Casimir bounds for a Heisenberg magnet on a graph of five sites and five bonds

Site i has spin sᵢ and spin vector Sᵢ (ħ = 1). Enclose the lowest eigenvalue E₀ of
  (a) H = 4S₁·S₂ + 4S₂·S₃ + 5S₂·S₄ + 5S₂·S₅ + 4S₄·S₅, with all spins 3/2
  (b) H = S₁·S₂ + S₂·S₃ + 2S₂·S₄ + S₂·S₅ + 2S₄·S₅, with spin 3/2 on sites 1 and 3; 1/2 on sites 2, 4 and 5
  (c) H = 2S₁·S₂ + 2S₂·S₃ + S₂·S₄ + S₂·S₅ + S₄·S₅, with spin 1 on sites 1, 2 and 3; 1/2 on sites 4 and 5

(a) Giving each term its own lowest eigenvalue, E₀ ≥ −165/2. Larger blocks can do better, and the addition of angular momenta solves some of them.

If the spins of two groups of sites add up to p ≥ q, the scalar product of their spin vectors is at least −q(p + 1). Allowing stars (a site with some of its neighbours), write H as the sum of the left sides in
  2S₄·S₅ ≥ −2·(3/2)·(5/2) = −15/2
  4S₂·(S₁ + S₃ + S₄ + S₅) ≥ −4·(3/2)·7 = −42
  S₄·(S₂ + S₅) ≥ −(3/2)·4 = −6
  S₅·(S₂ + S₄) ≥ −6
The shared terms add up: 2 + 1 + 1 = 4 for S₄·S₅; 4 + 1 = 5 for S₂·S₄, S₂·S₅. So E₀ ≥ −123/2 = −61.5.

Over all pairs of a group with total spin S, Σ Sᵢ·Sⱼ = [S(S+1) − Σ sᵢ(sᵢ+1)]/2. Allowing fully connected groups, write H as the sum of the left sides in
  3S₂·(S₁ + S₃) ≥ −3·(3/2)·4 = −18
  S₂·(S₁ + S₃ + S₄ + S₅) ≥ −(3/2)·7 = −21/2
  4[S₂·S₄ + S₂·S₅ + S₄·S₅] ≥ 4(3/4 − 3·(15/4))/2 = −21
Here 3 + 1 = 4 for S₁·S₂, S₂·S₃; 1 + 4 = 5 for S₂·S₄, S₂·S₅. So E₀ ≥ −99/2 = −49.5.

For an upper bound, take the state with
  S₁ + S₃ (spin 3) and S₂ coupled to spin 3/2 up, with scalar product −6 and ⟨S₁ᶻ⟩ = ⟨S₃ᶻ⟩ = 6/5, ⟨S₂ᶻ⟩ = −9/10
  the singlet S₄·S₅ = −15/4
In a group of sites at its largest spin p, Sᵢ acts as sᵢ/p times the group's spin, and an inner bond gives sᵢsⱼ. The moments follow from a rule: if spins p and q are coupled to total spin S with Sᶻ = S, the first has the mean z component [S(S+1) + p(p+1) − q(q+1)]/(2S + 2). A bond between separate factors of the state gives ⟨Sᵢᶻ⟩⟨Sⱼᶻ⟩. This gives ⟨H⟩ = 4·(−3) + 4·(−3) + 4·(−15/4) = −39.

Hence −49.5 ≤ E₀ ≤ −39, a gap of 27% of the trial energy's depth below the spectrum's mean (at 0). Numerically (uncertified) E₀ ≈ −42.9265, so the lower bound has 63% of the slack.

(b) Term by term, E₀ ≥ −25/4.

Allowing stars, write H as the sum of the left sides in
  S₄·S₅ ≥ −(1/2)·(3/2) = −3/4
  S₂·(S₁ + S₃ + S₄ + S₅) ≥ −(1/2)·5 = −5/2
  S₄·(S₂ + S₅) ≥ −(1/2)·2 = −1
Here 1 + 1 = 2 for S₄·S₅, S₂·S₄. So E₀ ≥ −17/4 = −4.25.

Allowing fully connected groups, write H as the sum of the left sides in
  S₄·S₅ ≥ −3/4
  S₂·(S₁ + S₃ + S₄) ≥ −(1/2)·(9/2) = −9/4
  S₂·S₄ + S₂·S₅ + S₄·S₅ ≥ (3/4 − 3·(3/4))/2 = −3/4
Here 1 + 1 = 2 for S₄·S₅, S₂·S₄. So E₀ ≥ −15/4 = −3.75.

For an upper bound, take the state with
  S₁ + S₃ (spin 3) and S₂ coupled to spin 5/2 up, with scalar product −2 and ⟨S₁ᶻ⟩ = ⟨S₃ᶻ⟩ = 10/7, ⟨S₂ᶻ⟩ = −5/14
  the singlet S₄·S₅ = −3/4
This gives ⟨H⟩ = −1 − 1 + 2·(−3/4) = −7/2 = −3.5.

Hence −3.75 ≤ E₀ ≤ −3.5, a gap of 7.1% of the trial energy's depth below the spectrum's mean (at 0). Numerically E₀ ≈ −3.5713, so the lower bound has 71% of the slack.

(c) Term by term, E₀ ≥ −43/4.

Allowing stars, write H as the sum of the left sides in
  S₄·S₅ ≥ −3/4
  S₂·(S₁ + S₃) ≥ −1·3 = −3
  S₂·(S₁ + S₃ + S₄ + S₅) ≥ −1·4 = −4
Here 1 + 1 = 2 for S₁·S₂, S₂·S₃. So E₀ ≥ −31/4 = −7.75. Allowing fully connected groups gains nothing.

For an upper bound, take the state with
  S₁ + S₃ (spin 2) and S₂ coupled to spin 1 up, with scalar product −3 and ⟨S₁ᶻ⟩ = ⟨S₃ᶻ⟩ = 3/4, ⟨S₂ᶻ⟩ = −1/2
  the singlet S₄·S₅ = −3/4
This gives ⟨H⟩ = 2·(−3/2) + 2·(−3/2) − 3/4 = −27/4 = −6.75.

Hence −7.75 ≤ E₀ ≤ −6.75, a gap of 15% of the trial energy's depth below the spectrum's mean (at 0). Numerically E₀ ≈ −6.7500, so the lower bound has all of the slack.